Does a stack of three dielectric layers reflect at every angle up to 90°?

An infinite stack of period 1 has thicknesses d = 0.4, 0.4 and 0.2 and permittivities ε = 12.5, 4 and 10. Let ν be the period over the vacuum wavelength, and λ = (2πν)². Light that has angle θ in vacuum obeys −(p u′)′ = λ w u, with p = 1 and w = ε − sin²θ for TE waves, or p = 1/ε and w = 1 − sin²θ/ε for TM waves. The first gap runs from ν₁ to ν₂. Is any frequency in it for both polarizations and all θ ≤ 90°?

Bounds are rounded outwards (lower ones down, upper ones up). Percentages come from the printed numbers.

As θ grows w falls, so by min–max every edge rises, and only ν₂ at 0° and ν₁ at 90° matter. At 0° the two polarizations have the same bands, so start there with TE. The edges are the two lowest antiperiodic eigenvalues λⱼ = 1/xⱼ, and by Hadamard's theorem the period's transfer matrix has (2 + tr T)/4 = Π(1 − λxⱼ). A layer with r = d/p, m = wd and φ² = λrm multiplies (u, pu′) by [[cos φ, r sin φ/φ], [−λm sin φ/φ, cos φ]]. The running product T is a power series with exact rational coefficients, shown here cut short and rounded:

through layer | r | m | T₁₁ | T₁₂ | T₂₁ | T₂₂
1 | 0.4 | 5 | 1 − λ + 0.16667λ² | 0.4 − 0.13333λ | −5λ + 1.6667λ² | 1 − λ + 0.16667λ²
2 | 0.4 | 1.6 | 1 − 3.32λ + 1.3837λ² | 0.8 − 0.704λ | −6.6λ + 5.0373λ² | 1 − 1.96λ + 0.78533λ²
3 | 0.2 | 2 | 1 − 4.84λ + 3.1499λ² | 1 − 1.2693λ | −8.6λ + 13.131λ² | 1 − 3.76λ + 2.6987λ²

The full, unrounded product has
(2 + tr T)/4 ≈ 1 − 2.15 λ + 1.46213 λ² − 0.395355 λ³ + 0.0572159 λ⁴ − 0.00515162 λ⁵ + …

The xⱼ are the Green's operator's eigenvalues, all positive, and Newton's identities give its traces sₙ = Σ xⱼⁿ:
s₁ = Σr Σm/4 = 1×8.6/4 = 2.15
s₂ ≈ 2.15 s₁ − 1.46213 × 2 ≈ 1.69824
s₃ ≈ 2.15 s₂ − 1.46213 s₁ + 0.395355 × 3 ≈ 1.69370
s₄ ≈ 2.15 s₃ − 1.46213 s₂ + 0.395355 s₁ − 0.0572159 × 4 ≈ 1.77956
s₅ ≈ 2.15 s₄ − 1.46213 s₃ + 0.395355 s₂ − 0.0572159 s₁ + 0.00515162 × 5 ≈ 1.92380

Since x₁ ≤ s₁, ν₁ ≥ 0.108 (Lyapunov, Krein). The ratio sₙ/sₙ₋₁ bounds x₁ from below, being a weighted mean of the xⱼ. Likewise the roots of (s₃ − xs₂)(s₅ − xs₄) = (s₄ − xs₃)² are Ritz values, and bound x₁ and x₂ from below. From these s₂ to s₅, x² − 1.6484x + 0.59613 ≈ 0, so x₁ ≥ 1.1126 and x₂ ≥ 0.535. Each leaves less of s₅ for the other: x₁⁵ + x₂⁵ ≤ s₅, with x₂ ≤ x₁, gives x₁ ≤ 1.1346 and x₂ ≤ 0.738. The exact traces confirm all four. Without rounding, in terms of ν = 1/(2π√x), and ending at other traces, against a true gap of about 0.0491425 (uncertified, from the roots of 2 + tr T):

last trace | ν₁ | ν₂ | share of the gap proved
1 | ≥ 0.108 | ≥ 0.153 | none
2 | [0.139, 0.180] | ≥ 0.165 | none
3 | [0.145, 0.160] | ≥ 0.168 | 16.3%
4 | [0.1481, 0.1544] | [0.173, 0.365] | 37.8%
5 | [0.1494, 0.1509] | [0.185, 0.218] | 69.4%
6 | [0.14987, 0.15003] | [0.1957, 0.2015] | 92.9%
7 | [0.149923, 0.149937] | [0.19854, 0.19941] | 98.9%
8 | [0.1499280, 0.1499291] | [0.19899, 0.19912] | 99.8%
9 | [0.1499284, 0.1499286] | [0.199059, 0.199078] | 99.98%

For TM at 90°:

through layer | r | m | T₁₁ | T₁₂ | T₂₁ | T₂₂
1 | 5 | 0.368 | 1 − 0.92λ + 0.14107λ² | 5 − 1.5333λ | −0.368λ + 0.11285λ² | 1 − 0.92λ + 0.14107λ²
2 | 1.6 | 0.3 | 1 − 1.7488λ + 0.599136λ² | 6.6 − 4.3333λ | −0.668λ + 0.50117λ² | 1 − 2.66λ + 0.95147λ²
3 | 2 | 0.18 | 1 − 3.2648λ + 2.0018λ² | 8.6 − 10.961λ | −0.848λ + 0.94700λ² | 1 − 4.028λ + 2.2869λ²

The full, unrounded product has
(2 + tr T)/4 ≈ 1 − 1.8232 λ + 1.0721933 λ² − 0.25112215 λ³ + 0.031480748 λ⁴ − 0.0024551358 λ⁵ + …

s₁ = Σr Σm/4 = 8.6×0.848/4 = 1.8232
s₂ ≈ 1.8232 s₁ − 1.0721933 × 2 ≈ 1.1796716
s₃ ≈ 1.8232 s₂ − 1.0721933 s₁ + 0.25112215 × 3 ≈ 0.94932089
s₄ ≈ 1.8232 s₃ − 1.0721933 s₂ + 0.25112215 s₁ − 0.031480748 × 4 ≈ 0.79788877
s₅ ≈ 1.8232 s₄ − 1.0721933 s₃ + 0.25112215 s₂ − 0.031480748 s₁ + 0.0024551358 × 5 ≈ 0.68797696

From these s₂ to s₅, x² − 1.352124x + 0.4117338 ≈ 0, so x₁ ≥ 0.88896 and x₂ ≥ 0.463. Then x₁ ≤ 0.92212 and x₂ ≤ 0.668. The exact traces confirm all four. Without rounding, in terms of ν = 1/(2π√x), and ending at other traces, against a true gap of about 0.04183:

last trace | ν₁ | ν₂ | share of the gap proved
1 | ≥ 0.117 | ≥ 0.166 | none
2 | [0.152, 0.198] | ≥ 0.181 | none
3 | [0.160, 0.178] | ≥ 0.183 | 12.0%
4 | [0.1637, 0.1729] | [0.186, 0.427] | 31.3%
5 | [0.1657, 0.1689] | [0.194, 0.234] | 60.0%
6 | [0.16675, 0.16714] | [0.2049, 0.2119] | 90.3%
7 | [0.166891, 0.166927] | [0.20814, 0.20915] | 98.5%
8 | [0.1669047, 0.1669078] | [0.20865, 0.20880] | 99.8%
9 | [0.1669058, 0.1669062] | [0.208724, 0.208744] | 99.97%

So ν₁ at 90° lies in [0.1669058, 0.1669062] for TM, and nine traces likewise put it in [0.15712, 0.15713] for TE, against [0.199059, 0.199078] for ν₂ at 0°. Hence 0.1669062 < ν < 0.199059 is in the gap throughout, which is 65% of the gap proved at 0°.